The transverse-field Ising model on a ring of 7, at Γ = 0.5

With Pauli matrices on 7 sites, H = C − Γ Σ Xᵢ and C = Σ J ZᵢZⱼ over 7 bonds:
J = −1 on 1–2, 1–7, 2–3, 3–4, 4–5, 5–6, 6–7
Bound the lowest energy E₀.

Bounds are rounded outwards (lower ones down, upper ones up), and the values g(b) are rounded down before they are summed. Errors come from the printed bounds.

C is least, −7, in 2 configurations, such as all up. So −7 − 7×0.5 = −10.5 ≤ E₀ ≤ −7. Give each site half of its bonds' energy, of size at most ½Σ|J|. Xᵢ anticommutes with that, so E₀ ≥ −7×√(0.5² + 1²) ≥ −7.827.

No off-diagonal element is positive, so E₀ ≥ min Hψ/ψ over configurations, for any ψ > 0 (Barta). Take ψ = r^(C/2) with r = 0.47. If flipping site i raises C by 2bᵢ, then Hψ/ψ = Σ g(bᵢ) with g(b) = −b/2 − 0.5×0.47ᵇ, which is at least −1.111 at b = 2, −0.5 at 0, −1.264 at −2. The worst configuration at each value of C:
C | configurations | down spins of the worst | Hψ/ψ
−7 | 2 | {} | 7g(2) ≥ −7.777
−3 | 42 | {1} | 4g(2) + 2g(0) + g(−2) ≥ −6.708
1 | 70 | {1,3} | 2g(2) + 2g(0) + 3g(−2) ≥ −7.014
5 | 14 | {1,3,5} | 2g(0) + 5g(−2) ≥ −7.32
So Barta's bound is E₀ ≥ −7.777.

The eigenvector certifies −7.44638 ≤ E₀ ≤ −7.44637. It has mean X ≈ 0.26, and weight ≈ 0.89 on the 2 minima of C. Optimized Barta and Rayleigh bounds, with sizes counted after symmetry, and errors from that upper end relative to the 0.44637 that it gains below −7:
  log ψ ∝ C (1 parameter): −7.745 (67%) and −7.243 (46%)
  + ZᵢZⱼ at distance 2 (2 parameters): −7.521 (17%) and −7.406 (9.0%)
  + all ZᵢZⱼ (3 parameters): −7.476 (6.6%) and −7.428 (4.1%)
Minimizing ⟨H⟩ subject only to ⟨O†O⟩ ≥ 0 needs no enumeration. It gives −7.558 (25%; 10 moments) with O spanned by 1 and single Paulis, −7.558 (25%; 15 moments) with bond ZZ too and −7.4523 (1.3%; 57 moments) with all bond strings.

The two simple lower bounds at other fields, each retuned:
Γ | anticommutation ≥ | r | Barta ≥ | E₀ ≤
0.25 | −7.22 | 0.33 | −7.20 | −7.10
1 | −9.90 | 0.627 | −9.76 | −8.98
3 | −22.14 | 0.845 | −22.01 | −21.58
10 | −70.35 | 0.9509 | −70.30 | −70.17